Ground-state positivity for a compass model in a field on a graph of five sites and five bonds

Each site has a spin ½ with Pauli matrices X, Y, Z, and a string is a product of these. Without a trial state, bound ⟨O⟩ from below in every ground state, for
  (a) H = 2X₁X₂ + 2Z₂Z₃ + 2Y₂Y₄ + 2X₃X₄ + 2Z₄Z₅ − Z₁ − Z₂ − Z₃ − Z₄ − Z₅
    O = Z₁
  (b) H = −2X₁X₂ − 2Z₂Z₃ − 2Y₂Y₄ − 2X₃X₄ − 2X₄X₅ − Y₁ − Y₂ − Y₃ − Y₄ − Y₅
    O = X₁X₂
  (c) H = −3Z₁Z₂ + X₂X₃ + 3Y₂Y₄ + Z₃Z₄ − 3X₄X₅ − 2Y₁ − Y₂ − Y₃ − Y₄ − 2Y₅
    O = Z₁Z₂
  (d) H = Z₁Z₂ + 2Y₂Y₃ + X₂X₄ + 2Z₃Z₄ + Y₄Y₅ − 2Y₁ − 2Y₂ − 2Y₃ − 2Y₄ − 2Y₅
    O = Y₁

Lower bounds are rounded down. Percentages come from the rounded numbers as printed.

(a) No operator A can lower a ground state's energy E₀, so ⟨A†[H, A]⟩ = ⟨A†(H − E₀)A⟩ ≥ 0. Write Re for the Hermitian part. Squares have nonnegative means in any state. Take
  A₁ = 7X₁ + 3iY₁
    [H, A₁] = −12Z₁X₂ − 14iY₁ − 6X₁
    Re(A₁†[H, A₁]) = −84 − 36X₁X₂ + 116Z₁
  A₂ = 9 + 10X₁X₂ + 5iY₁X₂
    A₂†A₂ = 206 + 180X₁X₂ − 100Z₁
Let W = 5Re(A₁†[H, A₁]) + A₂†A₂, and compare it with O term by term:
operator | coefficient in W | in 480·O
Z₁ | 5·116 − 100 = 480 | 480
X₁X₂ | 5·(−36) + 180 = 0 | 0
1 | 5·(−84) + 206 = −214 | 0
So 480·O = W + 214. As ⟨W⟩ ≥ 0, ⟨O⟩ ≥ 107/240 ≥ 0.4458.

Numerically (uncertified) the mean is 0.765, of which the bound proves 58%.

(b) A commutator with H has mean 0 in any eigenstate. Take
  A₁ = 5Y₁ + 2iZ₁X₂
    [H, A₁] = −20iZ₁X₂ − 8Y₁ + 8Z₁Y₂Z₃ − 8Z₁Z₂Y₄ + 4X₁X₂ − 4Z₁Z₂
    Re(A₁†[H, A₁]) = −80 + 116X₁X₂ + 16Z₂Z₃ + 16Y₂Y₄ + 8Y₁ + 8Y₂
  A₂ = 6 − 4Z₂Z₃ − 4Y₂Y₄ − 2Y₂ − 3iZ₁X₂
    A₂†A₂ = 81 − 48Z₂Z₃ − 48Y₂Y₄ − 24Y₂ − 24Z₁Y₂Z₃ + 16Y₄ + 24Z₁Z₂Y₄ + 12Z₁Z₂
  i[H, Z₁X₂]/2 = −2Y₁ + 2Z₁Y₂Z₃ − 2Z₁Z₂Y₄ + X₁X₂ − Z₁Z₂, whose mean is 0
Let W = 3Re(A₁†[H, A₁]) + A₂†A₂ + 12(i[H, Z₁X₂]/2):
operator | in W | in 360·O
X₁X₂ | 3·116 + 12 = 360 | 360
Z₂Z₃ | 3·16 − 48 = 0 | 0
Y₂Y₄ | 3·16 − 48 = 0 | 0
Y₁ | 3·8 + 12·(−2) = 0 | 0
Y₂ | 3·8 − 24 = 0 | 0
Z₁Y₂Z₃ | −24 + 12·2 = 0 | 0
Y₄ | 16 | 0
Z₁Z₂Y₄ | 24 + 12·(−2) = 0 | 0
Z₁Z₂ | 12 + 12·(−1) = 0 | 0
1 | 3·(−80) + 81 = −159 | 0
So 360·O = W + 159 − 16Y₄. As ⟨W⟩ ≥ 0 and no string's mean exceeds 1 in size, ⟨O⟩ ≥ (159 − 16)/360 = 143/360 ≥ 0.3972.

Numerically the mean is 0.485, of which the bound proves 82%.

(c) Take
  A₁ = 5Y₁ − 2iX₁Z₂
    [H, A₁] = 30iX₁Z₂ − 12Y₁ − 4X₁Y₂X₃ + 12X₁X₂Y₄ + 8Z₁Z₂ − 4X₁X₂
    Re(A₁†[H, A₁]) = −120 + 174Z₁Z₂ − 8X₂X₃ − 24Y₂Y₄ + 16Y₁ + 8Y₂
  A₂ = 8Z₁Z₂ − 3Y₁ + 2iZ₁Y₂X₃ − 6iZ₁X₂Y₄ + 2iZ₁X₂
    A₂†A₂ = 117 + 32X₂X₃ + 96Y₂Y₄ − 32Y₂ + 12X₁Y₂X₃ − 36X₁X₂Y₄ + 12X₁X₂ − 24Y₄
  i[H, X₁Z₂]/2 = 3Y₁ + X₁Y₂X₃ − 3X₁X₂Y₄ − 2Z₁Z₂ + X₁X₂, whose mean is 0
Let W = 4Re(A₁†[H, A₁]) + A₂†A₂ − 12(i[H, X₁Z₂]/2):
operator | in W | in 720·O
Z₁Z₂ | 4·174 − 12·(−2) = 720 | 720
X₂X₃ | 4·(−8) + 32 = 0 | 0
Y₂Y₄ | 4·(−24) + 96 = 0 | 0
Y₁ | 4·16 − 12·3 = 28 | 0
Y₂ | 4·8 − 32 = 0 | 0
X₁Y₂X₃ | 12 − 12 = 0 | 0
X₁X₂Y₄ | −36 − 12·(−3) = 0 | 0
X₁X₂ | 12 − 12 = 0 | 0
Y₄ | −24 | 0
1 | 4·(−120) + 117 = −363 | 0
So 720·O = W + 363 − 28Y₁ + 24Y₄. Thus ⟨O⟩ ≥ (363 − 28 − 24)/720 = 311/720 ≥ 0.4319.

Numerically the mean is 0.584, of which the bound proves 74%.

(d) Take
  A₁ = 7Z₁ + 6iX₁
    [H, A₁] = −12Y₁Z₂ − 28iX₁ − 24Z₁
    Re(A₁†[H, A₁]) = −336 − 72Z₁Z₂ + 340Y₁
  A₂ = 9X₁ − 8iZ₁ − 4iY₁Z₂
    A₂†A₂ = 161 − 144Y₁ + 72Z₁Z₂
Let W = Re(A₁†[H, A₁]) + A₂†A₂:
operator | in W | in 196·O
Y₁ | 340 − 144 = 196 | 196
Z₁Z₂ | −72 + 72 = 0 | 0
1 | −336 + 161 = −175 | 0
So 196·O = W + 175. Thus ⟨O⟩ ≥ 25/28 ≥ 0.8928.

Numerically the mean is 0.940, of which the bound proves 95%.